Raising a lower bound with cutting planes, one fixed square at a time: one C–C σ bond of crotonaldehyde with its C3–C4 bond stretched to 2.95 Å

Crotonaldehyde (C₄H₆O, SMILES C/C=C/C=O, with its heavy atoms numbered from the left), with its C3–C4 bond stretched from 1.46 to 2.95 Å. We keep 2 electrons in 2 localized RHF/6-31G orbitals, and freeze the other 36. Filled in the mean field: 1 = σ(C3–C4). Empty: 2 = σ*(C3–C4).

Let a_p and b_p remove an up and a down electron from orbital p, and E_pq = a_p†a_q + b_p†b_q. Then H = Σ h_pq E_pq + ½ Σ (pq|rs) (E_pq E_rs − δ_qr E_ps) is defined by these rounded integrals, with h_pq = h_qp and (pq|rs) = (qp|rs) = (rs|pq). Any others are set to zero. That can drop small repulsion integrals, apart from their mean field, which we add to h. With that and the rounding, this H is only a model of the active space. Energies are in millihartree.
h11 = −763, h22 = −548, h12 = 18
(11|11) = 393, (11|22) = 394, (22|22) = 433
(12|12) = 150
(11|12) = −18, (22|12) = 9

E₀ is the lowest energy of this finite-basis H for 2 electrons with total spin 0. ⟨H⟩ is linear in the moments γ_pq = ⟨E_pq⟩ and Γ(pq|rs) = ⟨E_pq E_rs⟩ − δ_qr γ_ps, the spin-free one- and two-electron reduced density matrices (RDMs). As H is real, we can take the state to be real, with γ_pq = γ_qp and Γ(pq|rs) = Γ(rs|pq) = Γ(qp|sr). Minimizing ⟨H⟩ over all values of the moments that meet a chosen set of necessary conditions is a semidefinite program, and gives a lower bound (the variational 2-RDM method, or bootstrap).

Our operators are the excitations E_pq, the triplet excitations M_pq = √6 b_p†a_q, the singlet pairs S_pq = b_q a_p + b_p a_q, the triplet pairs T_pq = √6 a_q a_p, the hole pairs S† and T†, and c_p = √2 a_p and c†. The square roots only clear fractions. Averaging a state over all directions of its spin leaves γ and Γ unchanged, so we always do so, for trial states too. Then γ and Γ determine the averages of our operators' products. Normal ordering gives
⟨E_pq†E_rs⟩ = δ_pr γ_qs + Γ(qp|rs)
⟨M_pq†M_rs⟩ = 3δ_pr γ_qs − Γ(qp|rs) − 2Γ(qs|rp)

The N-representability conditions that we impose are:
- Sum rules, two for the number of electrons and one for the total spin: R = Σ γ_pp − 2, R_pq = Σ_r Γ(pq|rr) − γ_pq and V_pq = Σ_r Γ(pr|rq) − γ_pq are zero.
- Box bounds: 0 ≤ γ_pp ≤ 2, 0 ≤ Γ(pp|qq) ≤ 4, and any other γ is within ±1 and Γ within ±2.
- ⟨A†A⟩ ≥ 0 for each single operator A above.
- The square O†O has ⟨O†O⟩ ≥ 0 for every real combination O of the operators in a chosen basis, so that their moment matrix ⟨A†B⟩ is positive semidefinite. It has a block for each type of operator, and the constant 1 counts as type E. Complete blocks give the P (S, T), Q (S†, T†) and G (E, M) conditions. With only two electrons, P alone would already be exact.

This H is small enough to diagonalize, so we do that first. To make a trial state, we take the main kets of the exact lowest state, and optimize and round their amplitudes. This trial state, which we don't normalize, gives an upper bound. In its kets, pq creates the singlet pair a_p†b_q† + a_q†b_p†, and pp creates a_p†b_p†.
ψ = 10|11⟩ − 3|22⟩
Its energy is U ≈ −1176.761, and its correlation energy, counted from its first ket, is 44. The orbitals hold 1.83 and 0.17 electrons. By the gap we mean U minus the lower bound, and by a gain or loss a rise or fall of the lower bound. We also solve with complete blocks beforehand, and use that bound and E₀ to judge our progress and decide when to stop.

We start with an empty basis. The bound is then −1541.

Instead of enlarging the basis, we now add cutting planes: single conditions ⟨O†O⟩ ≥ 0, in which O has up to 3 terms with fixed coefficients. The problem is then a linear program. The most violated cut on a few operators is the lowest eigenvector of their moment matrix at the minimizer. We also try 1 − θ times that matrix plus θ times the trial state's, which favours an O that nearly annihilates ψ. The eigenvectors are scaled and rounded to integers.

If the square averages to −v at the minimizer and to s in ψ, then moving the minimizer a fraction v/(v + s) of the way to ψ satisfies the cut. So its gain has the ceiling gap × v/(v + s). At each step we search all the operators, in the basis or not, for small sets that give a violated cut, and shortlist up to ten by cheap estimates that use ψ. We make their cuts for θ = 0, 0.5, 0.8 and 0.95, and discard any that the minimizer satisfies. We try the rest by solving again, and keep the best. Those that we show or work through are picked afterwards: the winner, and a random sample that favours cuts from the same set. Choices are made before rounding, and ties or very near ties are broken arbitrarily. Gains, losses and computed bounds follow from the rounded gaps, so a very small gain or loss shows as zero. Moments, matrix entries, weights and other diagnostics are each rounded from unrounded values, so they can disagree in the last digits, or show as zero when small. Numbers are computed in floating point unless they are called proved. Proved bounds are rounded outwards, and the windows between them come from the printed numbers, as do percentages. By the minimizer we mean the optimal moments, taken near their analytic centre if they aren't unique.

The dual solution is a certificate: it writes ⟨H⟩ as the bound plus nonnegative terms, such as weighted squares. A term's slack is its value in ψ, so the slacks add up to the gap and show where the bound, or ψ, falls short. In a tight certificate, an operator's square can therefore have a large weight only if the operator nearly annihilates ψ. A certificate's split into squares isn't unique, so squares that we quote in different places can come from different splits.

Step 1. The gap is 364. We try 13 cuts, and show 6.
Terms with most slack, taking at most one from each block: 150(2 + Γ(12|12)) has 217; 54(2 + Γ(12|22)) has 108.
The minimizer has Γ(12|12) = −2 (−0.55 in ψ; coefficient 150 in ⟨H⟩, counting every term with this moment). For A = M12 and B = M21,
⟨A†A⟩ = 3γ22 − 2Γ(11|22) − Γ(12|21) = 0
⟨A†B⟩ = −3Γ(12|12) = 6, ⟨B†B⟩ = 3γ11 − 2Γ(11|22) − Γ(12|21) = 6
In ψ, these entries are 0.50; 1.65, 5.50.
θ | O | ⟨O†O⟩ | in ψ | ceiling | gain
0 | 2A − B | −18 | 0.9 | 347 | 225
0.8 | 3A − B | −30 | 0.1 | 363 | 250
0.95 | 3 E12 + E21 | −10 | <0.1 | 364 | 203
0.8 | M11 + M12 | −12 | 0.5 | 349 | 108
0.95 | 3 S22 + S11 | −20 | <0.1 | 364 | 250
0.5 | 2 S11† + S22† | −12 | 0.6 | 347 | 225
We keep the square of 3 M12 − M21. To see why M12 and M21 go together, note that M12|22⟩ = −M21|11⟩. These kets have amplitudes −3 and 10 in ψ, so they cancel in M12 − 0.3 M21. Its square averages to 0 in ψ, against 0.50 for M12 alone.

Step 2. The gap is 114.2. We try 12 cuts, and show 6.
The minimizer has Γ(11|12) = 1.46 (0.00 in ψ; coefficient −36 in ⟨H⟩) and γ12 = −0.54 (0.00 in ψ; coefficient 36 in ⟨H⟩). For A = M11 and B = M12,
⟨A†A⟩ = 3γ11 − 3Γ(11|11) = 0
⟨A†B⟩ = 3γ12 − 3Γ(11|12) = −6, ⟨B†B⟩ = 3γ22 − 2Γ(11|22) − Γ(12|21) = 0
In ψ, these entries are 0; 0, 0.50.
θ | O | ⟨O†O⟩ | in ψ | ceiling | gain
0 | A + B | −12 | 0.5 | 110 | 108.0
0.95 | 2A + B | −24 | 0.5 | 112 | 108.0
0 | 2 E22 + E12 + E21 | −17 | 2.2 | 101 | 71.5
0.8 | M11 + M12 − M22 | −24 | 0.5 | 112 | 108.0
0.95 | 2 M22 − M12 | −24 | 0.5 | 112 | 108.0
0 | S12 + S22 | −8.0 | 0.33 | 110 | 108.0
We keep the square of M11 + M12.

Step 3. The gap is 6.24. We try 16 cuts, and show 7.
The minimizer has γ22 = 0 (0.17 in ψ). For A = E12 and B = E21,
⟨A†A⟩ = γ22 + Γ(12|21) = 0
⟨A†B⟩ = Γ(12|12) = −0.3333, ⟨B†B⟩ = γ11 + Γ(12|21) = 2
In ψ, these entries are 0.16514; −0.5505, 1.835.
θ | O | ⟨O†O⟩ | in ψ | ceiling | gain
0 | 5A + B | −1.3 | 0.46 | 4.6 | 1.00
0.5 | 4A + B | −0.67 | 0.073 | 5.6 | 1.23
0.8 | 7A + 2B | −1.3 | 0.02 | 6.1 | 1.39
0.95 | 17A + 5B | −6.7 | 0.02 | 6.2 | 1.43
0.5 | 4 M12 − M21 | −2.0 | 0.22 | 5.6 | 1.23
0.8 | 7 S22 + 2 S11 | −2.7 | 0.04 | 6.1 | 1.39
0.95 | 17 S11† + 5 S22† | −13 | <0.1 | 6.2 | 1.43
We keep the square of 17 E12 + 5 E21. Note that E12|22⟩ = E21|11⟩. These kets have amplitudes −3 and 10 in ψ, so they cancel in E12 + 0.3 E21. Its square averages to 0 in ψ, against 0.17 for E12 alone.

Step 4. The gap is 4.81. We try 22 cuts, and show 8.
The minimizer has Γ(11|12) = 0.07 (0.00 in ψ; coefficient −36 in ⟨H⟩). For A = M11 and B = M12,
⟨A†A⟩ = 3γ11 − 3Γ(11|11) = 0
⟨A†B⟩ = 3γ12 − 3Γ(11|12) = −0.27, ⟨B†B⟩ = 3γ22 − 2Γ(11|22) − Γ(12|21) = 0.54
In ψ, these entries are 0; 0, 0.50.
θ | O | ⟨O†O⟩ | in ψ | ceiling | gain
0 | 2A + B | −0.54 | 0.50 | 2.50 | 2.38
0.5 | 4A + B | −1.6 | 0.50 | 3.7 | 2.15
0.8 | 7A + B | −3.2 | 0.50 | 4.2 | 1.88
0.95 | 27A + B | −14 | 0.5 | 4.6 | 1.03
0 | 4 M12 − 4 M22 − M21 | −6.5 | 0.22 | 4.7 | 0.00
0 | 16 S22 + 5 S11 | −0.36 | 0.15 | 3.4 | 0.08
0.8 | 7 S12 + S22 | −2.1 | 0.33 | 4.2 | 1.88
0.5 | 4 S12† − S11† | −1.1 | 0.33 | 3.7 | 2.15
We keep the square of 2 M11 + M12.

Step 5. The gap is 2.432. We try 16 cuts, and show 6.
Terms with most slack: the square of M11 + 0.5 M12 with weight 18 has 2.2.
The minimizer has γ22 = 0.03 (0.17 in ψ). For A = M12 and B = M21,
⟨A†A⟩ = 3γ22 − 2Γ(11|22) − Γ(12|21) = 0.056
⟨A†B⟩ = −3Γ(12|12) = 1.066, ⟨B†B⟩ = 3γ11 − 2Γ(11|22) − Γ(12|21) = 5.89
In ψ, these entries are 0.495; 1.65, 5.50.
θ | O | ⟨O†O⟩ | in ψ | ceiling | gain
0 | 5A − B | −3.4 | 1.4 | 1.72 | 0.022
0.5 | 4A − B | −1.7 | 0.22 | 2.15 | 0.028
0.8 | 7A − 2B | −3.5 | 0.06 | 2.39 | 0.032
0.95 | 17A − 5B | −18 | 0.1 | 2.42 | 0.033
0.95 | 17 S22 + 5 S11 | −12 | <0.1 | 2.43 | 0.033
0.8 | 7 S11† + 2 S22† | −2.4 | 0.04 | 2.39 | 0.032
We keep the square of 17 M12 − 5 M21.

Step 6. The gap is 2.399. We try 23 cuts, and show 7.
The minimizer has Γ(11|12) = 0.04 (0.00 in ψ; coefficient −36 in ⟨H⟩) and γ11 = 1.821 (1.835 in ψ). For A = M11 and B = M12,
⟨A†A⟩ = 3γ11 − 3Γ(11|11) = 0
⟨A†B⟩ = 3γ12 − 3Γ(11|12) = −0.134, ⟨B†B⟩ = 3γ22 − 2Γ(11|22) − Γ(12|21) = 0.536
In ψ, these entries are 0; 0, 0.50.
θ | O | ⟨O†O⟩ | in ψ | ceiling | gain
0 | 4A + B | −0.54 | 0.50 | 1.25 | 1.205
0.5 | 6A + B | −1.1 | 0.50 | 1.65 | 1.607
0.8 | 14A + B | −3.2 | 0.50 | 2.07 | 2.043
0.95 | 40A + B | −10 | 0.5 | 2.28 | 0.797
0.5 | 7 M12 − 7 M22 − 2 M21 | −10 | 0.1 | 2.38 | 0.000
0.95 | 40 M22 − M12 | −10 | 0.5 | 2.28 | 0.797
0.95 | 40 S12† − S11† | −6.8 | 0.33 | 2.29 | 0.797
We keep the square of 14 M11 + M12.

With 6 cuts, the bound is −1177.117 and the gap is 0.356. We stop here, because the gap meets our target of 0.455. We did try 12 more cuts, which would have gained up to 0.019, but we leave them out. These are the cuts' weights in the final certificate, and what each is now worth:
step | gain when added | weight now | loss if removed now
1 | 250 | 0 | 0.000
2 | 108.0 | 0.004 | 0.000
3 | 1.43 | 0.009 | 0.000
4 | 2.38 | 0.004 | 0.000
5 | 0.033 | 0.29 | 2.076
6 | 2.043 | 0.64 | 2.043
Putting the cuts' terms into the basis instead (5 more operators), so that the solver can choose the coefficients, leaves a gap of 0.311.

For comparison, we can always take the most violated cut that we find, with θ = 0. To offset the factors √6, we divide the violations in blocks M, T and T† by 3 before comparing them. That gives these cuts and gaps: S12 + S22 → 256.2; 2 S22 + S11 → 31.2; 4 S22 + S11 → 10.02; 3 S12 + 3 S22 + S11 → 10.02; 2 E12 − E11 + E21 → 10.02; 5 E12 + 2 E21 − E11 → 5.76. After as many cuts, the search above had 0.356.

Completing every block, which gives all of P, Q and G, would leave a gap of 0.311. Adding the T1 and T2 conditions as well, ⟨O†O + OO†⟩ ≥ 0 for every cubic O, would leave 0.311.

For a proof in whole numbers, we take the conditions that we chose, and leave out operators or split blocks wherever that loses little. We then search for whole numbers near their sum-of-squares certificate for 1000⟨H⟩, by lattice reduction and simulated annealing, having found nothing good enough for 2⟨H⟩, 4⟨H⟩, 10⟨H⟩, 20⟨H⟩, 40⟨H⟩, 100⟨H⟩ or 400⟨H⟩.

Single squares, with |O|² = O†O: 294|17 M12 − 5 M21|² + 643|14 M11 + M12|²
Sum rules: −588476 R + 331625 R11 + 18012 R12 + 216424 R22 + 242959 V11
Subtract the averages of all these from 1000⟨H⟩. For example, these coefficients of 1000⟨H⟩ split as follows:
γ11: −763000 = 400134 (single squares) − 1163060 (sum rules) − 74 (remainder)
γ12: 36000 = 54012 (single squares) − 18012 (sum rules)
Γ(11|12): −36000 = −54012 (single squares) + 18012 (sum rules)
Γ(12|12): 150000 = 149940 (single squares) + 60 (remainder)
Γ(12|21): 150000 = −92959 (single squares) + 242959 (sum rules)
Γ(12|22): 18000 = 18012 (sum rules) − 12 (remainder)
The remainder is −1176952 − 74γ11 + 73γ22 + 31869Γ(11|22) + 60Γ(12|12) − 12Γ(12|22) + 76Γ(22|22), which by the box bounds is at least −1177244.
So E₀ ≥ −1177244/1000. The computed bound was −1177.117, so this shorter proof gives up 0.127.

With the trial state, we have proved −1177.244 ≤ E₀ ≤ −1176.761, a window of 0.483, or 1.1% of ψ's correlation energy. Our earlier diagonalization gave E₀ ≈ −1177.073, so the lower bound is off by 0.171 and the upper by 0.312.